Ising model on the simple cubic lattice, with J₁, J₂, J₃, J₅, J₆ and J₇

The infinite simple cubic lattice consists of the integer points (x, y, z), with metric R² = x² + y² + z². Each site has a spin σ = ±1, and H = Σ J σᵢσⱼ, counting each pair once, with couplings labelled by symmetry class.

class | R² | example | pairs per site
1 | 1 | (0,0,0) to (1,0,0) | 3
2 | 2 | (0,0,0) to (1,1,0) | 6
3 | 3 | (0,0,0) to (1,1,1) | 4
5 | 5 | (0,0,0) to (2,1,0) | 12
6 | 6 | (0,0,0) to (2,1,1) | 12
7 | 8 | (0,0,0) to (2,2,0) | 6

Bound the ground-state energy per site, E₀, for (J₁, J₂, J₃, J₅, J₆, J₇) = (6, 1, −1, 1, 2, −1), (5, 3, 1, 1, −2, 5), (10, 2, −5, −2, 3, 3) and (6, 4, −4, −1, −1, 1).

With spatial averages C = ⟨σᵢσⱼ⟩, the energy per site is E = 3J₁C₁ + 6J₂C₂ + 4J₃C₃ + 12J₅C₅ + 12J₆C₆ + 6J₇C₇. An inequality that holds in every state of a small cluster can be averaged over all the cluster's symmetry images. That makes it a linear constraint on these moments in any configuration, periodic or not. Below, a, b, c, … are the values on a cluster's sites, in order, and brackets give the classes of their pairs. Each step adds a constraint that the last optimum violates, and minimizes E again. The steps were picked from a wider search, with the final certificate known.

For (6, 1, −1, 1, 2, −1), E = 18C₁ + 6C₂ − 4C₃ + 12C₅ + 24C₆ − 6C₇. Term by term, E ≥ −70 at the moments (C₁, C₂, C₃, C₅, C₆, C₇) = (−1, −1, 1, −1, −1, 1).
On the right triangle a (0,0,0), b (2,1,0), c (0,0,1) [ac in class 1; ab in 5; bc in 6], ⟨(a+b+c)²⟩ = 3 + 2C₁ + 2C₅ + 2C₆ ≥ 1, as the sum is odd, so L₁ = 1 + C₁ + C₅ + C₆ ≥ 0. It was −2 at the last optimum; now linear programming gives E ≥ −46 at (−1, −1, 1, 1, −1, 1).
On the triangle a (0,0,0), b (1,2,0), c (2,1,1) [bc in 3; ab in 5; ac in 6], (a−b+c)² ≥ 1 gives L₂ = 1 − C₃ − C₅ + C₆ ≥ 0. It was −2; now E ≥ −38 at (−1, −1, −1, 1, −1, 1).
On (1,0,0), (0,1,0), (0,0,1) [all pairs in class 2], (a+b+c)² ≥ 1 gives L₃ = 1 + 3C₂ ≥ 0. It was −2; now E ≥ −34 at (−1, −1/3, −1, 1, −1, 1).
On (0,0,0), (2,2,0), (1,0,1) [ac in 2; bc in 6; ab in 7], (b+c−a)² ≥ 1 gives L₄ = 1 − C₂ + C₆ − C₇ ≥ 0. It was −2/3; now E ≥ −94/3 at (−1, −1/3, 1/3, 1/3, −1/3, 1).
On (0,0,0), (1,0,0), (2,2,0) [ab in 1; bc in 5; ac in 7], (a+b−c)² ≥ 1 gives L₅ = 1 + C₁ − C₅ − C₇ ≥ 0. It was −4/3; now E ≥ −30 at (−1/3, −1/3, 1, −1/3, −1/3, 1).
The certificate is E + 30 = 17L₁ + 4L₂ + 3L₃ + 3L₄ + L₅ + 2(1 − C₇), in which no term is negative. From above, a search of periodic cells suggests σ = −1 only where y + z ≡ 0 mod 2 (2-site cell). Per cell 4 of 6, 8 of 12, 0 of 8, 16 of 24, 16 of 24 and 0 of 12 pairs are antiparallel, which matches the optimum, so E₀ = −30.
Relative to the ordering energy (a uniformly random configuration’s energy minus this one’s), 30, the gap went 133%, 53%, 27%, 13%, 4.4%, 0, and dropping one constraint reopens it to 107% (L₁), 13% (L₂), 20% (L₃), 6.7% (L₄) or 4.4% (L₅). As C₁ = −1/3 + (1/2)L₁ − (1/6)L₃ − (1/2)L₄ + (1/2)L₅, any configuration within ε of E₀ has −1/3 − (1/6)ε ≤ C₁ ≤ −1/3 + (1/2)ε.

For (5, 3, 1, 1, −2, 5), E = 15C₁ + 18C₂ + 4C₃ + 12C₅ − 24C₆ + 30C₇. With L₁ to L₅, E ≥ −91 at (−1, −1/3, −1, −1, 1, −1).
On (2,1,0), (1,2,0), (0,0,1) [ab in 2; ac, bc in 6], (a+b−c)² ≥ 1 gives L₆ = 1 + C₂ − 2C₆ ≥ 0. It was −4/3; now E ≥ −67 at (−1, −1/3, −1, −1/3, 1/3, −1).
On a (−1,−1,−1), b (0,0,0), c (1,0,0), d (0,1,0), e (0,0,1) [bc, bd, be in 1; cd, ce, de in 2; ab in 3; ac, ad, ae in 6], ⟨(b+c+d+e−a)²⟩ = 5 + 6C₁ + 6C₂ − 2C₃ − 6C₆ ≥ 1, so L₇ = 2 + 3C₁ + 3C₂ − C₃ − 3C₆ ≥ 0. It was −2, but (−1, 1, −1, −1, 1, −1) still reaches −67.
On the centred tetrahedron a (0,0,0), b (2,2,0), c (1,1,1), d (2,0,2), e (0,2,2) [ac, bc, cd, ce in 3; ab, ad, ae, bd, be, de in 7], ⟨(a+b+c+d+e)²⟩ = 5 + 8C₃ + 12C₇ ≥ 1, so L₈ = 1 + 2C₃ + 3C₇ ≥ 0. It was −4; now E ≥ −49 at (−1/3, 1, 1, −1, 1, −1).
On a (0,0,0), b (1,1,0), c (2,2,0), d (2,0,2), e (0,2,2) [ab, bc in 2; bd, be in 6; ac, ad, ae, cd, ce, de in 7], ⟨(a−b+c+d+e)²⟩ = 5 − 4C₂ − 4C₆ + 12C₇ ≥ 1, so L₉ = 1 − C₂ − C₆ + 3C₇ ≥ 0. It was −4; now E ≥ −36 at (0, −1/3, 0, −1, 1/3, −1/3).
On a (0,0,−1), b (0,−1,0), c (−1,0,0), d (0,0,0), e (1,1,0), f (1,0,1), g (0,1,1) [ad, bd, cd in 1; ab, ac, bc, de, df, dg, ef, eg, fg in 2; ae, bf, cg in 3; af, ag, be, bg, ce, cf in 5], ⟨(a+b+c+d+e+f+g)²⟩ = 7 + 6C₁ + 18C₂ + 6C₃ + 12C₅ ≥ 1, so L₁₀ = 1 + C₁ + 3C₂ + C₃ + 2C₅ ≥ 0. It was −2; now E ≥ −27 at (−1, 1, −1, −1, 1, 1/3).
On a (0,0,0), b (2,2,0), c (0,1,1), d (1,2,1), e (2,0,2) [ac, bd, cd in 2; ad, bc, ce, de in 6; ab, ae, be in 7], ⟨(a+b−c−d+e)²⟩ = 5 − 2C₂ − 8C₆ + 6C₇ ≥ 1, so L₁₁ = 2 − C₂ − 4C₆ + 3C₇ ≥ 0. It was −2; now E ≥ −24 at (0, −1/3, 0, 0, 1/3, −1/3).
The certificate is E + 24 = (1/6)L₃ + 3L₇ + (1/2)L₈ + (23/3)L₉ + 6L₁₀ + (11/6)L₁₁. Take σ = −1 only where 2y + z ≡ 0, 1 mod 4 (4-site cell). Per cell 6 of 12, 16 of 24, 8 of 16, 24 of 48, 16 of 48 and 16 of 24 pairs are antiparallel, which matches the optimum, so E₀ = −24.
Relative to the ordering energy, 24, the gap went 279%, 179%, 179%, 104%, 50%, 13%, 0, and dropping one constraint reopens it to 46% (L₇), 4.2% (L₈), 50% (L₉), 50% (L₁₀) or 13% (L₁₁). Dropping just L₃ costs nothing. For general couplings the multipliers are (12J₂ + 4J₇ − 7J₁ − 4J₃ − 16J₅)/6 on L₃, J₁ − 2J₅ on L₇, (J₁ + 4J₃ − 8J₅)/2 on L₈, (J₁ − 8J₃ + 10J₅ + 12J₆ + 8J₇)/3 on L₉, 6J₅ on L₁₀ and (4J₃ + 4J₅ − 5J₁ − 24J₆ − 4J₇)/6 on L₁₁. Varying J₇ alone, the proof holds for 19/4 ≤ J₇ ≤ 31/4.

For (10, 2, −5, −2, 3, 3), E = 30C₁ + 12C₂ − 20C₃ − 24C₅ + 36C₆ + 18C₇. With L₁ to L₁₁, E ≥ −202/3 at (−8/9, −1/3, 0, 4/9, −5/9, −1/3).
On (1,2,0), (0,0,1), (2,1,2) [all pairs in class 6], (a+b+c)² ≥ 1 gives L₁₂ = 1 + 3C₆ ≥ 0. It was −2/3; now E ≥ −191/3 at (−17/18, 0, 1/6, 1/2, −1/3, −4/9).
On a (0,0,−1), b (−1,−1,0), c (0,0,0), d (0,1,0), e (1,0,1) [ac, cd in 1; ad, bc, ce in 2; ab, de in 3; ae, bd in 5; be in 6], ⟨(a−b+c+d−e)²⟩ = 5 + 4C₁ − 2C₂ − 4C₃ − 4C₅ + 2C₆ ≥ 1, so L₁₃ = 2 + 2C₁ − C₂ − 2C₃ − 2C₅ + C₆ ≥ 0. It was −14/9; now E ≥ −52 at (−5/9, −1/3, 1/3, 1/9, −1/3, −5/9).
On the sites of L₇, ⟨(a+b+c+d+e)²⟩ = 5 + 6C₁ + 6C₂ + 2C₃ + 6C₆ ≥ 1, so L₁₄ = 2 + 3C₁ + 3C₂ + C₃ + 3C₆ ≥ 0. It was −4/3; now E ≥ −48 at (−1/3, −1/3, 1, −1/3, −1/3, −5/9).
On the sites of L₈, ⟨(a+b−c+d+e)²⟩ = 5 − 8C₃ + 12C₇ ≥ 1, so L₁₅ = 1 − 2C₃ + 3C₇ ≥ 0. It was −8/3; now E ≥ −42 at (−2/9, −1/3, 0, 8/9, −1/9, −1/3).
On a (0,−1,0), b (−1,0,0), c (0,0,0), d (1,0,0), e (0,1,0), f (0,0,2) [ac, bc, cd, ce in 1; ab, ad, be, de in 2; ae, bd, cf in a further class 4, with R² = 4; af, bf, df, ef in 5], ⟨(a+b+2c+d+e−f)²⟩ = 9 + 16C₁ + 8C₂ − 8C₅ ≥ 1, so L₁₆ = 1 + 2C₁ + C₂ − C₅ ≥ 0. It was −2/3; now E ≥ −39 at (−1/6, 0, 0, 2/3, −1/3, −1/3).
On a (0,0,0), b (2,1,0), c (1,2,0), d (2,0,1), e (0,2,1), f (1,0,2), g (0,1,2), add these lines, whose means follow the arrows:
  bc + bd + ce + df + eg + fg → 6C₂
  −(ab + ac + ad + ae + af + ag) → −6C₅
  be + bf + cd + cg + dg + ef → 6C₆
  bg + cf + de → 3C₇
Over 2⁷ states the least sum is −3, so L₁₇ = 1 + 2C₂ − 2C₅ + 2C₆ + C₇ ≥ 0. It was −4/3; now E ≥ −36 at (−7/15, 1/15, 1/5, 2/15, −1/3, −1/5).
The certificate is E + 36 = 6L₁₂ + 6L₁₃ + 2L₁₄ + 5L₁₅ + 6L₁₆ + 3L₁₇. Take σ = −1 only where 4x + 5y − 2z ≡ 0, 1, 2, 3, 4 mod 10 (10-site cell). Per cell 22 of 30, 28 of 60, 16 of 40, 52 of 120, 80 of 120 and 36 of 60 pairs are antiparallel, which matches the optimum, so E₀ = −36.
Relative to the ordering energy, 36, the gap went 87%, 77%, 44%, 33%, 17%, 8.3%, 0, and dropping one constraint reopens it to 7.8% (L₁₂), 15% (L₁₃), 2.4% (L₁₄), 27% (L₁₅), 1.1% (L₁₆) or 8.3% (L₁₇). The simpler choice of σ = −1 only where 2x + 2y + z ≡ 0, 1 mod 4 (4-site cell) has moments (−2/3, 1/3, 0, 0, −1/3, −1/3), so the certificate's nonzero term is L₁₇ = 2/3, and it lies 3·(2/3) = 2 above the lower bound.

For (6, 4, −4, −1, −1, 1), E = 18C₁ + 24C₂ − 16C₃ − 12C₅ − 12C₆ + 6C₇. With L₁ to L₁₇, E ≥ −103/4 at (1/8, −1/6, 5/8, 19/24, 5/12, 1/12).
On (0,0,0), (2,2,0), (1,1,1) [ac, bc in 3; ab in 7], (a+b−c)² ≥ 1 gives L₁₈ = 1 − 2C₃ + C₇ ≥ 0. It was −1/6; now E ≥ −430/17 at (2/17, −3/17, 10/17, 14/17, 7/17, 3/17).
On a (0,0,0), b (1,0,0), c (0,1,0), d (0,0,1), e (2,1,1), f (1,2,1), g (1,1,2) [ab, ac, ad in 1; bc, bd, cd, ef, eg, fg in 2; be, cf, dg in 3; bf, bg, ce, cg, de, df in 5; ae, af, ag in 6], ⟨(a+b+c+d−e−f−g)²⟩ = 7 + 6C₁ + 12C₂ − 6C₃ − 12C₅ − 6C₆ ≥ 1, so L₁₉ = 1 + C₁ + 2C₂ − C₃ − 2C₅ − C₆ ≥ 0. It was −32/17; now E ≥ −18 at (−4/9, −2/9, 1/2, −1/9, −1/6, 0).
On a (0,0,0), b (2,0,0), c (1,1,0), d (0,2,0), e (2,2,0), f (1,0,1), g (0,1,1), k (1,1,1), l (2,1,1), m (1,2,1), o (0,0,2), p (2,0,2), r (1,1,2), s (0,2,2), t (2,2,2), add:
  4(ck + fk + gk + kl + km + kr) → 24C₁
  4(cf + cg + cl + cm + fg + fl + fr + gm + gr + lm + lr + mr) → 48C₂
  −(ak + bk + dk + ek + ko + kp + ks + kt) → −8C₃
  ae + ap + as + bd + bo + bt + do + dt + ep + es + ot + ps → 12C₇
  4(cr + fm + gl) − (ab + ad + ao + be + bp + de + ds + et + op + os + pt + st) → 0, in class 4
Over 2¹⁵ states the least sum is −20, so L₂₀ = 5 + 6C₁ + 12C₂ − 2C₃ + 3C₇ ≥ 0. It was −4/3; now E ≥ −122/7 at (−10/21, −2/21, 1/2, −1/21, −1/14, 0).
On a (1,0,0), b (2,0,0), c (0,1,0), d (0,2,0), e (0,0,1), f (1,1,1), g (2,1,1), k (1,2,1), l (0,0,2), m (1,1,2) [ab, cd, el, fg, fk, fm in 1; ac, ae, af, bg, ce, cf, dk, ef, gk, gm, km, lm in 2; ag, bf, ck, df, em, fl in 3; ad, ak, al, am, bc, be, cg, cl, cm, de, eg, ek in 5; bk, bm, dg, dm, gl, kl in 6; bd, bl, dl in 7], ⟨(a+b+c+d+e−2f−g−k+l−m)²⟩ = 13 + 18C₁ − 6C₂ − 18C₃ − 12C₆ + 6C₇ ≥ 1, so L₂₁ = 2 + 3C₁ − C₂ − 3C₃ − 2C₆ + C₇ ≥ 0. It was −29/42; now E ≥ −83/5 at (−1/5, −7/30, 1/2, −7/60, 1/15, 0).
On the sites of L₂₀, add:
  12(ck + fk + gk + kl + km + kr) → 72C₁
  4(cf + cg + cl + cm + fg + fl + fr + gm + gr + lm + lr + mr) − 2(ac + af + ag + bc + bf + bl + cd + ce + dg + dm + el + em + fo + fp + go + gs + lp + lt + ms + mt + or + pr + rs + rt) → 0, in class 2
  −7(ak + bk + dk + ek + ko + kp + ks + kt) → −56C₃
  −2(al + am + ar + bg + bm + br + co + cp + cs + ct + df + dl + dr + ef + eg + er + fs + ft + gp + gt + lo + ls + mo + mp) → −48C₆
  3(ae + ap + as + bd + bo + bt + do + dt + ep + es + ot + ps) → 36C₇
  4(cr + fm + gl) − (ab + ad + ao + be + bp + de + ds + et + op + os + pt + st) → 0, in class 4
Over 2¹⁵ states the least sum is −44, so L₂₂ = 11 + 18C₁ − 14C₃ − 12C₆ + 9C₇ ≥ 0. It was −2/5; now E ≥ −182/11 at (−7/33, −8/33, 6/11, −3/22, 1/33, 1/11).
The certificate is E + 182/11 = (12/11)L₇ + (21/11)L₁₈ + 6L₁₉ + (17/22)L₂₀ + (6/11)L₂₁ + (3/22)L₂₂. Take σ = −1 only where 12x + 8y + 3z ≡ 0, 1, 2, 3, 4, 7, 8, 9, 10, 11, 17, 18 mod 24 (24-site cell). Per cell 46 of 72, 88 of 144, 24 of 96, 160 of 288, 144 of 288 and 64 of 144 pairs are antiparallel, and the moments are (−5/18, −2/9, 1/2, −1/9, 0, 1/9), so −182/11 ≤ E₀ ≤ −49/3. The gap, (21/11)·(1/9) = 7/33, comes from L₁₈ = 1/9. The search did not close it.
Relative to the ordering energy, 49/3, the gap went 58%, 55%, 10%, 6.7%, 1.6%, 1.3%, and dropping one constraint widens it to 4.6% (L₇), 5.3% (L₁₈), 55% (L₁₉), 7.9% (L₂₀), 2.6% (L₂₁) or 1.6% (L₂₂). The simpler choice of σ = −1 only where y + z ≡ 0 mod 2 (2-site cell) has moments (−1/3, −1/3, 1, −1/3, −1/3, 1), so the certificate's nonzero term is L₂₂ = 4, and it lies (3/22)·4 = 6/11 above the lower bound.

The searches whose results were kept took 3 s.